Ground state of a quantum tree with six Dirichlet ends

The wires are AB, BC, BD, CE, DF, FG, GH, GJ, HI, HK, JL, CO, DO, FO, JO, LO, LO of length 1. On each, the Hamiltonian is −d²/dx². At an end marked O, ψ = 0. At the vertices A to L, ψ is continuous and its outgoing slopes add up to zero. Bound the lowest level λ₁.

Bounds are rounded outwards (lower ones down, upper ones up), and the tabulated energies are rounded up. Gaps come from the printed bounds.

The total length is 17, and cutting AB, CE, GH, HI or HK would isolate a part from O, so rearrangement onto an interval with one free end gives λ₁ ≥ π²/1156 ≥ 0.00853.

The torsion function w solves −w″ = 1. Its vertex values, named after the vertices, obey Σ(own − neighbour's)/ℓ = Σℓ/2, summed over a vertex's wires, of lengths ℓ:

2A − 2B = 1
−2A + 6B − 2C − 2D = 3
−2B + 6C − 2E = 3
−2B + 6D − 2F = 3
−2C + 2E = 1
−2D + 6F − 2G = 3
−2F + 6G − 2H − 2J = 3
−2G + 6H − 2I − 2K = 3
−2H + 2I = 1
−2G + 6J − 2L = 3
−2H + 2K = 1
−2J + 6L = 3

So (A, B, C, D, E, F, G, H, I, J, K, L) = (777, 688, 522, 498, 611, 539, 852, 1297, 1386, 453, 1386, 240)/178.

wire | ℓ | w, with x from the first end | maximum | ∫w | ∫w²
AB | 1 | 777/178 − x²/2 | 4.365 at A | 4.199 | 17.65
BC | 1 | 344/89 − 77x/178 − x²/2 | 3.865 at B | 3.482 | 12.20
BD | 1 | 344/89 − 101x/178 − x²/2 | 3.865 at B | 3.415 | 11.76
CE | 1 | 261/89 + x − x²/2 | 3.433 at E | 3.266 | 10.69
DF | 1 | 249/89 + 65x/89 − x²/2 | 3.064 at x = 65/89 | 2.996 | 8.98
FG | 1 | 539/178 + 201x/89 − x²/2 | 4.787 at G | 3.991 | 16.18
GH | 1 | 426/89 + 3x − x²/2 | 7.287 at H | 6.120 | 37.97
GJ | 1 | 426/89 − 155x/89 − x²/2 | 4.787 at G | 3.749 | 14.48
HI | 1 | 1297/178 + x − x²/2 | 7.787 at I | 7.620 | 58.08
HK | 1 | 1297/178 + x − x²/2 | 7.787 at K | 7.620 | 58.08
JL | 1 | 453/178 − 62x/89 − x²/2 | 2.545 at J | 2.030 | 4.24
CO | 1 | 261/89 − 433x/178 − x²/2 | 2.933 at C | 1.550 | 3.12
DO | 1 | 249/89 − 409x/178 − x²/2 | 2.798 at D | 1.482 | 2.85
FO | 1 | 539/178 − 225x/89 − x²/2 | 3.028 at F | 1.597 | 3.32
JO | 1 | 453/178 − 182x/89 − x²/2 | 2.545 at J | 1.356 | 2.38
LO | 1 | 120/89 − 151x/178 − x²/2 | 1.348 at L | 0.757 | 0.73
LO | 1 | 120/89 − 151x/178 − x²/2 | 1.348 at L | 0.757 | 0.73

For a positive function, the least value of −w″/w is a lower bound (Barta), so λ₁ ≥ 1/max w ≥ 0.1284. As a trial state, w gives λ₁ ≤ ∫w/∫w² ≈ 55.99/263.4, at most 0.2126.

A bound on λ₂ comes from the trace of the Green function. Between vertices it is the inverse R of the conductance matrix, and 178R has the lower triangle

A: 338
B: 160 160
C: 80 80 129
D: 62 62 31 93
E: 80 80 129 31 307
F: 26 26 13 39 13 91
G: 16 16 8 24 8 56 144
H: 16 16 8 24 8 56 144 322
I: 16 16 8 24 8 56 144 322 500
J: 6 6 3 9 3 21 54 54 54 87
K: 16 16 8 24 8 56 144 322 322 54 500
L: 2 2 1 3 1 7 18 18 18 29 18 69

Setting ψ = 0 at all vertices lowers no level, and reduces Σ1/λₙ by T = Σℓ(Rᵤᵤ + Rᵤᵥ + Rᵥᵥ)/3 = (658 + 369 + 315 + 565 + 223 + 291 + 610 + 285 + 1144 + 1144 + 185 + 129 + 93 + 91 + 87 + 69 + 69)/534 = 2109/178. It leaves the lowest levels π² and π². So 1/λ₁ ≤ T + 1/π², or λ₁ ≥ 0.08368, and 1/λ₂ ≤ T + 2/π² − 1/0.2126, or λ₂ ≥ 0.136. That fails to clear 0.2126.

Grounding one more vertex (ψ = 0 there) gives a lowest level of at most λ₂. The new torsion function peaks at 7.580 for A, 37/5 for B, 327/43 for C, 219/31 for D, 7.697 for E, 77/13 for F, 23/6 for G, 4.003 for H, 4.116 for I, 180/29 for J, 4.116 for K and 171/23 for L. With G grounded it has A = 23/6, B = 10/3, C = 8/3, D = 2, E = 19/6, F = 7/6, H = 5/2, I = 3, J = 3/4, K = 3, L = 3/4 and peaks at A, so Barta gives λ₂ ≥ 0.260.

With more digits, the energy of w is 55.9869/263.443 ≈ 0.21252, and its variance is 17/263.443 − 0.21252² ≈ 0.019365. Temple's bound is 0.21252 − 0.019365/(0.26 − 0.21252), which leaves nothing. Each further step solves −v″ = w and replaces w by v. The table gives its energy and variance, and Temple's bound both with λ₂ ≥ 0.26 and with λ₂ ≥ 0.358, which an exact count of levels proves.

step | upper | variance | lower, with 0.26 | with 0.358 | smaller gap/upper | time so far
1 | 0.2126 | 0.019365 | no bound | 0.0794 | 63% | <1 ms
2 | 0.18653 | 0.00137 | 0.1678 | 0.1785 | 4.3% | 3 ms
3 | 0.1814 | 0.00031 | 0.1774 | 0.1796 | 0.99% | 5 ms
4 | 0.18011 | 7.7×10⁻⁵ | 0.17914 | 0.17967 | 0.24% | 7 ms

With the bound on λ₂ at 1.99 times the last energy, this converges slowly. On a wire of length ℓ, a solution of energy k² is fixed by its end values, which allows an exact count. The number of levels below k² is Σ⌊kℓ/π⌋ plus the number of negative Gaussian pivots of the vertex matrix with diagonal Σ cot kℓ and off-diagonals −1/sin kℓ.

Here every kℓ is below π, so only the pivots count.

k | pivots, A to L | count
0.4238 | 2.22, 3.98, 5.16, 4.74, 0.969, 5.27, 5.53, 5.58, 1.16, 5.19, 0.032, 0.077 | 0
0.4239 | 2.22, 3.98, 5.16, 4.74, 0.968, 5.27, 5.53, 5.58, 1.16, 5.19, 0.032, −0.020 | 1

The count alone gives 0.179606 ≤ λ₁ ≤ 0.179692. The iteration's best lower bound is sharper, so in all 0.17967 ≤ λ₁ ≤ 0.179692.